Binary alloy on the pyrochlore lattice, with V₁, V₂, V₃ and Y

The infinite pyrochlore lattice has sites (0,0,0), (1,1,0), (1,0,1), (0,1,1), repeated with periods (2,2,0), (2,0,2) and (0,2,2), with metric R² = x² + y² + z². Each site has an occupation n = 0 or 1, and H = Σ V nᵢnⱼ + Σ Y nᵢnⱼnₖnₗ, counting each pair once, with couplings labelled by symmetry class. A solute atom has n = 1, and a host atom n = 0. Y acts on every image of the regular tetrahedron (0,0,0), (1,1,0), (1,0,1), (0,1,1) (1/2 per site).

class | R² | example | pairs per site
1 | 2 | (0,0,0) to (1,1,0) | 3
2 | 6 | (0,0,0) to (2,−1,1) | 6
3 | 8 | (0,0,0) to (−2,2,0), no site at its midpoint | 3

Bound the least energy per site E₀ at each concentration θ from 0 to 1, for (V₁, V₂, V₃, Y) = (5, 1, −1, 2), (3, −1, −2, −2), (5, −1, 2, 1) and (20, −4, 17, −4).

With spatial averages θ = ⟨n⟩, P = ⟨nᵢnⱼ⟩ and U = ⟨nᵢnⱼnₖnₗ⟩, the energy per site is E = 3V₁P₁ + 6V₂P₂ + 3V₃P₃ + (1/2)YU. An inequality that holds in every state of a small cluster can be averaged over all the cluster's symmetry images. That makes it a linear constraint on these moments in any configuration, periodic or not. Below, a, b, c, … are the values on a cluster's sites, in order, and brackets give the classes of their pairs. Coexisting domains of two structures attain the chord between their points (θ, E). Kanamori's method proves a chord to be E₀ by writing E minus the chord as a sum of nonnegative terms.

For (5, 1, −1, 2), E = 15P₁ + 6P₂ − 3P₃ + U. A search of periodic cells suggests these structures, with moments (θ, P₁, P₂, P₃, U):
I: the pure host; (0, 0, 0, 0, 0); E = 0
II: solute atoms only where x − y + z ≡ 2 mod 4 (4-site cell, space group R-3m); (1/4, 0, 0, 1/4, 0); E = −3/4
III: solute atoms only where z ≡ 1 mod 2 (4-site cell, space group Imma); (1/2, 1/6, 1/6, 1/2, 0); E = 2
IV: host atoms only where x − y + z ≡ 2 mod 4 (4-site cell, space group R-3m); (3/4, 1/2, 1/2, 3/4, 0); E = 33/4
V: the pure solute; (1, 1, 1, 1, 1); E = 19

On the pair a (0,0,0), b (−2,2,0) [in class 3], L₁ = ⟨b(1−a)⟩ = θ − P₃ ≥ 0.
Chord I–II is exact, as E + 3θ = 3L₁ + 15P₁ + 6P₂ + U ≥ 0.
On the right triangle a (2,−2,0), b (0,0,0), c (1,0,1) [bc in class 1; ac in 2; ab in 3], the integer N = b+c−a has ⟨N⟩ = θ and ⟨N²⟩ = 3θ + 2P₁ − 2P₂ − 2P₃, so N(N−1) ≥ 0 gives L₂ = θ + P₁ − P₂ − P₃ ≥ 0.
On the tetrahedron a (−1,−1,0), b (0,0,0), c (1,0,1), d (0,1,1) [ab, bc, bd, cd in 1; ac, ad in 2], N = a+b+c+d has ⟨N⟩ = 4θ and ⟨N²⟩ = 4θ + 8P₁ + 4P₂, so (N−1)(N−2) ≥ 0 gives L₃ = 1 − 4θ + 4P₁ + 2P₂ ≥ 0.
Chord II–III is exact, as E − (11θ − 7/2) = 2L₁ + L₂ + (7/2)L₃ + U ≥ 0.
On the sites of L₃, N = a+b+c+d has ⟨N⟩ = 4θ and ⟨N²⟩ = 4θ + 8P₁ + 4P₂, so (N−2)(N−3) ≥ 0 gives L₄ = 3 − 8θ + 4P₁ + 2P₂ ≥ 0.
Chord III–IV is exact, as E − (25θ − 21/2) = 2L₁ + L₂ + (7/2)L₄ + U ≥ 0.
On (0,0,0), (2,−1,1) [in class 2], L₅ = ⟨(1−a)(1−b)⟩ = 1 − 2θ + P₂ ≥ 0.
On (0,0,0), (1,1,0) [in class 1], L₆ = ⟨(1−a)(1−b)⟩ = 1 − 2θ + P₁ ≥ 0.
On the regular tetrahedron a (0,0,0), b (1,1,0), c (1,0,1), d (0,1,1), add these lines, whose means follow the arrows:
  a + b + c + d → 4θ
  −(ab + ac + ad + bc + bd + cd) → −6P₁
  2abcd → 2U
Over 2⁴ states the least sum is 0, so L₇ = 2θ − 3P₁ + U ≥ 0.
Chord IV–V is exact, as E − (43θ − 24) = 3L₁ + 6L₅ + 18L₆ + L₇ ≥ 0.

The formation energies E − 19θ are −11/2 (II), −15/2 (III) and −6 (IV). A linear program at fixed θ also bounds E₀, starting from the range that the one-site moment leaves each term alone (Fréchet's inequalities). The table gives its bound at the θ of II, III and IV as larger clusters are admitted, and the worst gap there, relative to the 41/16 by which III beats a random arrangement with the same θ, which has E = 73/16.

θ | 1/4 | 1/2 | 3/4 | gap
each term alone (Fréchet) | −3/4 | −3/2 | 33/4 | 137%
plus L on ≤ 3 sites | −3/4 | −3/2 | 33/4 | 137%
plus L on ≤ 4 sites | −3/4 | 2 | 33/4 | 0

For (3, −1, −2, −2), E = 9P₁ − 6P₂ − 6P₃ − U. The candidates are:
I: θ = 0, E = 0
II: θ = 1/4, E = −3/2
III: θ = 1/2, E = −5/2
V: θ = 1, E = −4

On the sites of L₇, add:
  ab + ac + ad + bc + bd + cd → 6P₁
  −6abcd → −6U
Over 2⁴ states the least sum is 0, so L₈ = P₁ − U ≥ 0.
Chord I–II is exact, as E + 6θ = 6L₂ + L₈ + 2P₁ ≥ 0.
On the sites of L₇, add:
  −(a + b + c + d) → −4θ
  ab + ac + ad + bc + bd + cd → 6P₁
  −3abcd → −3U
Over 2⁴ states the least sum is −1, so L₉ = 1 − 4θ + 6P₁ − 3U ≥ 0.
Chord II–III is exact, as E − (−4θ − 1/2) = 6L₂ + (1/2)L₉ + (1/2)U ≥ 0.
On the regular tetrahedron a (0,0,0), b (1,1,0), c (1,0,1), d (0,1,1) [all pairs in class 1; abcd in U], L₁₀ = ⟨a(1−b)(1−c)(1−d) + (1−a)(1−c)(1−d) + (1−a)(1−b)(1−d) + (1−a)(1−b)(1−c)⟩ = 3 − 8θ + 6P₁ − U ≥ 0.
Chord III–V is exact, as E − (−3θ − 1) = 6L₂ + (1/4)L₉ + (1/4)L₁₀ ≥ 0.
The formation energies E + 4θ are −1/2 (II) and −1/2 (III). At θ = 1/2 the linear program's bound, with Fréchet's inequalities always kept, drops from −5/2 to −9/2 without L₂ and −13/5 without L₉. No other single L matters there.

For (5, −1, 2, 1), E = 15P₁ − 6P₂ + 6P₃ + (1/2)U. The candidates are:
I: θ = 0, E = 0
VI: solute atoms only at (0,0,0), (2,3,1), (3,1,2), (1,2,3), with periods (4,0,0), (0,4,0), (0,0,4) (16-site cell, space group P4₁32); (1/4, 0, 1/8, 0, 0); E = −3/4
VII: solute atoms only where 2x + y ≡ 0, 3 mod 4 (8-site cell, space group P4₁22); (1/2, 1/6, 1/3, 1/6, 0); E = 3/2
VIII: host atoms only at (0,0,0), (3,2,1), (1,3,2), (2,1,3), with periods (4,0,0), (0,4,0), (0,0,4) (16-site cell, space group P4₃32); (3/4, 1/2, 5/8, 1/2, 0); E = 27/4
V: θ = 1, E = 31/2

On (0,0,0), (1,1,0), (2,−1,1) [ab in 1; ac, bc in 2], (a+b−c)(a+b−c−1) ≥ 0 gives L₁₁ = θ + P₁ − 2P₂ ≥ 0.
Chord I–VI is exact, as E + 3θ = 3L₁₁ + 12P₁ + 6P₃ + (1/2)U ≥ 0.
On a (0,0,0), b (1,1,0), c (2,2,0), d (1,0,1), e (0,1,1), f (2,0,2), g (0,2,2), add:
  −a → −θ
  ab + ad + ae + bd + be + de − (bc + df + eg) → 3P₁
  −(bf + bg + cd + ce + dg + ef) → −6P₂
  2(cf + cg + fg) → 6P₃
  −2abde → −2U
Over 2⁷ states the least sum is −1, so L₁₂ = 1 − θ + 3P₁ − 6P₂ + 6P₃ − 2U ≥ 0.
Chord VI–VII is exact, as E − (9θ − 3) = 2L₉ + L₁₂ + (17/2)U ≥ 0.
On the sites of L₁₂, add:
  −(c + f + g) − 2a → −5θ
  ab + ad + ae + bd + be + de − (bc + df + eg) → 3P₁
  −(bf + bg + cd + ce + dg + ef) → −6P₂
  2(cf + cg + fg) → 6P₃
  −abde → −U
Over 2⁷ states the least sum is −3, so L₁₃ = 3 − 5θ + 3P₁ − 6P₂ + 6P₃ − U ≥ 0.
Chord VII–VIII is exact, as E − (21θ − 9) = 2L₁₀ + L₁₃ + (7/2)U ≥ 0.
Chord VIII–V is exact, as E − (35θ − 39/2) = (33/2)L₆ + (3/2)L₇ + L₁₃ ≥ 0.
The formation energies E − (31/2)θ are −37/8 (VI), −25/4 (VII) and −39/8 (VIII).

For (20, −4, 17, −4), E = 60P₁ − 24P₂ + 51P₃ − 2U. The candidates are:
I: θ = 0, E = 0
VI: θ = 1/4, E = −3
IX: solute atoms only at (0,0,0), (−3,1,0), (5,1,0), (2,2,0), (0,−3,1), (0,1,1), (1,4,1), (0,5,1), (3,1,2), (1,2,3), (0,0,4), (1,0,5), with periods (2,2,4), (−2,4,2), (4,4,−4) (36-site cell, space group P3₁12); (1/3, 1/18, 5/36, 0, 0); E = 0
VII: θ = 1/2, E = 21/2
X: host atoms only at (0,0,0), (−3,1,0), (5,1,0), (2,2,0), (0,−3,1), (0,1,1), (3,2,1), (0,5,1), (1,3,2), (−1,0,3), (3,0,3), (0,0,4), with periods (2,2,4), (−2,4,2), (4,4,−4) (36-site cell, space group P3₂12); (2/3, 7/18, 17/36, 1/3, 0); E = 29
VIII: θ = 3/4, E = 81/2
V: θ = 1, E = 85

Chord I–VI is exact, as E + 12θ = 2L₈ + 12L₁₁ + 46P₁ + 51P₃ ≥ 0.
Chord VI–IX is exact, as E − (36θ − 12) = 8L₉ + 4L₁₂ + 27P₃ + 30U ≥ 0.
On (0,0,0), (−2,2,0), (−2,0,2) [all pairs in class 3], (a+b+c−1)(a+b+c−2) ≥ 0 gives L₁₄ = 1 − 3θ + 3P₃ ≥ 0.
Chord IX–VII is exact, as E − (63θ − 21) = 8L₉ + 4L₁₂ + 9L₁₄ + 30U ≥ 0.
Chord VII–X is exact, as E − (111θ − 45) = 8L₁₀ + 4L₁₃ + 9L₁₄ + 10U ≥ 0.
On the sites of L₁, L₁₅ = ⟨(1−a)(1−b)⟩ = 1 − 2θ + P₃ ≥ 0.
Chord X–VIII is exact, as E − (138θ − 63) = 8L₁₀ + 4L₁₃ + 27L₁₅ + 10U ≥ 0.
Chord VIII–V is exact, as E − (178θ − 93) = 20L₇ + 18L₁₀ + 4L₁₃ + 27L₁₅ ≥ 0.
The formation energies E − 85θ are −97/4 (VI), −85/3 (IX), −32 (VII), −83/3 (X) and −93/4 (VIII). At θ = 1/2 the linear program's bound drops from 21/2 to 6 without L₁₄. No other single L matters there.

The searches whose results were kept took 2 s.